Bounds on the lowest ²A₁ and ⁴A₁ levels of LiH₃³⁺ (triangle with a long tail, R = 1.5 bohr)

Three electrons move in the continuum around fixed nuclei: H(1), H(2) and H(3) form an equilateral triangle of side R, and Li is a distance 2R beyond H(3), on the line from the triangle's centre, where R = 1.5. In atomic units Ĥ = h₁ + h₂ + h₃ + 1/r₁₂ + 1/r₁₃ + 1/r₂₃, with h = −∇²/2 − 1/r_H(1) − 1/r_H(2) − 1/r_H(3) − 3/r_Li. Energies omit the nuclear repulsion, 3·1/1.5 + 3/3 + 2·3/4.364 ≈ 4.375. The point group is C2v, with H(1) at (0, 0.75, −2.37), H(2) at (0, −0.75, −2.37), H(3) at (0, 0, −1.07) and Li at (0, 0, 1.93). In each of the sectors ²A₁ (totally symmetric) and ⁴A₁, the levels are E₀ ≤ E₁ ≤ …, with each multiplet counted once. Enclose E₀.

Bounds are rounded outwards (lower ones and ρ down, upper ones up). Percentage gaps come from the printed numbers.

The simplest bound unites the centres. With the hydrogen-like g_A = −∇²/2 − 6/r_A, h = (1/6)g_H(1) + (1/6)g_H(2) + (1/6)g_H(3) + (1/2)g_Li, so dropping the repulsion and filling each g's shells gives at least −40.5 for doublets (1s² 2s) and −27 for quartets (1s 2s 2p). The states of h below −0.93 are counted by the eigenvalues above 1 of its Birman–Schwinger kernel. Expanding that in 2024 Sturmians, with a bound on the rest, shows that eigenvalue number 24 is at most 0.994, so there are only 23: 11×a₁ + 5×b₂ + 5×b₁ + 2×a₂. Gaussian orbitals |i⟩ approximate those, and 3×a₁ + 2×b₂ + b₁ more allow for correlation. Bounds on their residuals prove h ≥ Σ eᵢ|i⟩⟨i| − 0.93(1 − P), where P projects on all 29. These are the main ones used below, with their radius about the centre of charge, their mean inverse distance from each kind of centre (which shows where they sit) and their e:

orbital | √⟨r²⟩ | ⟨1/r_H(1)⟩ | ⟨1/r_H(3)⟩ | ⟨1/r_Li⟩ | e
1a₁ | 2.01 | 0.23 | 0.33 | 3.00 | −5.296
2a₁ | 2.03 | 0.87 | 1.10 | 0.29 | −2.864
3a₁ | 1.96 | 0.54 | 0.62 | 0.56 | −2.226
1b₂ | 2.38 | 0.44 | 0.47 | 0.54 | −1.954
1b₁ | 2.4 | 0.26 | 0.37 | 0.70 | −1.922
4a₁ | 3.0 | 0.30 | 0.42 | 0.69 | −1.759
5a₁ | 2.7 | 0.45 | 0.63 | 0.60 | −1.741
6a₁ | 3.1 | 0.39 | 0.44 | 0.33 | −1.360
1a₂ | 3.1 | 0.29 | 0.35 | 0.33 | −1.240

Without repulsion a configuration has its bare energy, the sum of its e. Bazley's projection restores part of the repulsion: by Cauchy–Schwarz, 1/r₁₂ is at least the operator that is (Q r₁₂ Q)⁻¹ on a set Q of orbital pairs and 0 elsewhere. One use of it is to split Ĥ into pairs, as half the sum of hᵢ + hⱼ + 2/rᵢⱼ. Each term is then above −7.606 (³A₁) as a triplet and −7.649 (¹A₁) as a singlet. That gives (3/4)(−7.606 − 7.649) ≥ −11.442 for doublets, which have on average 3/2 pairs of each kind, and (3/2)(−7.606) ≥ −11.409 for quartets, whose three pairs are all triplets. With the three projected repulsions kept together, a state with an electron outside P is only known to lie above the other two electrons' bound plus that electron's −0.93. That is a ceiling on the bounds, at −9.025 − 0.93 = −9.955 for doublets and −7.877 − 0.93 = −8.807 for quartets. With all pairs in Q, the sectors with the lowest bounds are:

sector | lowest configuration | bare | configurations | E₀ ≥
²A₁ | (1a₁)² 2a₁ | −5.296 − 5.296 − 2.864 = −13.456 | 2324 | −11.334
²B₂ | (1a₁)² 1b₂ | −5.296 − 5.296 − 1.954 = −12.546 | 2100 | −10.421
²B₁ | (1a₁)² 1b₁ | −5.296 − 5.296 − 1.922 = −12.514 | 1956 | −10.178
²A₂ | (1a₁)² 1a₂ | −5.296 − 5.296 − 1.240 = −11.832 | 1740 | ceiling
⁴A₁ | 1a₁ 2a₁ 3a₁ | −5.296 − 2.864 − 2.226 = −10.386 | 966 | −9.249
⁴B₂ | 1a₁ 2a₁ 1b₂ | −5.296 − 2.864 − 1.954 = −10.114 | 952 | −9.070
⁴B₁ | 1a₁ 2a₁ 1b₁ | −5.296 − 2.864 − 1.922 = −10.082 | 894 | −8.956
⁴A₂ | 1a₁ 2a₁ 1a₂ | −5.296 − 2.864 − 1.240 = −9.400 | 842 | ceiling

The next bare energies in ²A₁ are (1a₁)² 3a₁ at −12.818, (1a₁)² 4a₁ at −12.351 and (1a₁)² 5a₁ at −12.333. The next bare energies in ⁴A₁ are 1a₁ 2a₁ 4a₁ at −9.919, 1a₁ 2a₁ 5a₁ at −9.901 and 1a₁ 2a₁ 6a₁ at −9.520. With Q limited to pairs of the lowest orbitals (34 s in all), the ceiling and the first two levels' bounds are:

orbitals | ²A₁ ceiling | E₀ ≥ | E₁ ≥ | ⁴A₁ ceiling | E₀ ≥ | E₁ ≥
2 | −10.151 | −11.541 | −11.448 | −8.818 | −10.115 | −9.648
3 | −10.143 | −11.527 | −10.973 | −8.811 | −9.641 | −9.623
4 | −10.142 | −11.527 | −10.972 | −8.811 | −9.641 | −9.623
6 | −10.140 | −11.525 | −10.970 | −8.811 | −9.641 | −9.623
9 | −10.110 | −11.492 | −10.649 | −8.809 | −9.276 | −9.240
13 | −10.105 | −11.485 | −10.642 | −8.809 | −9.270 | −9.053
23 | −10.096 | −11.477 | −10.629 | −8.808 | −9.261 | −8.903
26 | −10.061 | −11.440 | −10.591 | −8.808 | −9.256 | −8.895
29 | −9.955 | −11.334 | −10.483 | −8.807 | −9.249 | −8.882

For a normalized ψ of K symmetrized correlated Gaussians, λ = ⟨Ĥ⟩ is an upper bound and r = (Ĥ − λ)ψ is the residual. If λ < ρ ≤ E₁, then (Ĥ − E₀)(Ĥ − ρ) ≥ 0, which gives Temple's E₀ ≥ λ − ‖r‖²/(ρ − λ). Even with half its kinetic energy, h is certified to stay above −11.8. So with T the electrons' kinetic energy and any s > 0, Ĥ + c ≥ (T + s)/2 for c = 35.4 + s/2. Dividing the product by Ĥ + c discounts the residual's short wavelengths, and gives the weighted bound E₀ ≥ λ − μ(ρ + c)/(ρ − λ) for a certified μ ≥ 2⟨r|(T + s)⁻¹|r⟩. Both norms are rounded up far enough to cover the rounding of λ.

²A₁ has ρ = −10.483, s = 10 and c = 40.4:

K | λ | ‖r‖² | μ | Temple's bound | weighted bound | seconds
2 | −10.888 | 36.6 | 0.411 | −101.3 | −41.249 | 0.2
4 | −11.036 | 26.0 | 0.176 | −58.1 | −20.558 | 0.4
8 | −11.124 | 14.1 | 0.0704 | −33.2 | −14.410 | 0.8
16 | −11.155 | 12.9 | 0.0253 | −30.4 | −12.282 | 2.1
32 | −11.166 | 6.28 | 0.00587 | −20.37 | −11.424 | 6.1
64 | −11.1684 | 3.00 | 0.00111 | −15.55 | −11.2169 | 22
128 | −11.16888 | 1.47 | 0.000211 | −13.32 | −11.17809 | 80

In the last row ρ − λ = 0.68588, so the weighted bound subtracts 0.000211·29.917/0.68588 ≤ 0.00921.

⁴A₁ has ρ = −8.882, s = 10 and c = 40.4:

K | λ | ‖r‖² | μ | Temple's bound | weighted bound | seconds
2 | −8.916 | 24.7 | 0.338 | −735.4 | −322.242 | 0.1
4 | −9.056 | 17.5 | 0.117 | −109.7 | −30.250 | 0.3
8 | −9.142 | 13.0 | 0.0739 | −59.2 | −18.101 | 0.7
16 | −9.186 | 9.01 | 0.0417 | −38.9 | −13.510 | 1.6
32 | −9.207 | 5.80 | 0.0141 | −27.1 | −10.575 | 5.4
64 | −9.214 | 3.42 | 0.00406 | −19.6 | −9.600 | 21
128 | −9.2169 | 1.77 | 0.000995 | −14.51 | −9.3106 | 82

In the last row ρ − λ = 0.3349, so the weighted bound subtracts 0.000995·31.518/0.3349 ≤ 0.0937.

Here are the lower bounds together. In brackets is each one's gap to the best upper bound, relative to the ionization energy (the ion's ground energy, from a separate trial function, less this level's upper bound: −8.868 + 11.168 = 2.300 for ²A₁) and the mean electron repulsion (1.105 for ⁴A₁).

method | ²A₁ | ⁴A₁
united centres | −40.5 (1275%) | −27 (1609%)
bare | −13.456 (99%) | −10.386 (106%)
pairs | −11.442 (12%) | −11.409 (198%)
Bazley, 29 orbitals | −11.334 (7.2%) | −9.249 (2.9%)
Temple | −13.32 (94%) | −14.51 (479%)
weighted | −11.17809 (0.40%) | −9.3106 (8.5%)
E₀ ∈ | [−11.17809, −11.16888] | [−9.249, −9.2169]

⁴A₁ − ²A₁ is in [1.91988, 1.96119], and the first row whose bound on ⁴A₁ proves that order is "bare". Adding at least 4.374 for the centres puts ²A₁ above −6.805, at least 0.917 above separated ground-state Li⁺ + H + H⁺ + H⁺ (at most −(3 − 5/16)² − 1/2 ≤ −7.722, by a screened 1s² trial function). Adding at least 4.374 for the centres puts ⁴A₁ above −4.875, at least 0.625 above separated ground-state Li²⁺ + H + H + H⁺ (−9/2 − 1/2 − 1/2 = −5.5). The lowest doublet is ²A₁, as the same methods give ²B₂ ≥ −10.421, ²B₁ ≥ −10.178 and at least −9.955 in every other sector. The lowest quartet is ⁴A₁, as the same methods give ⁴B₂ ≥ −9.070, ⁴B₁ ≥ −8.956 and at least −8.807 in every other sector. The last trial functions have these means, which are not bounds (Σ runs over the electrons or their pairs, and equivalent centres are averaged):

state | kinetic energy | r₁₂ | Σ1/rᵢⱼ | Σ1/r_H(1) | Σ1/r_H(3) | Σ1/r_Li
²A₁ | 8.144 | 2.91 | 2.102 | 1.406 | 1.685 | 5.640
⁴A₁ | 6.234 | 3.23 | 1.105 | 1.693 | 2.001 | 3.723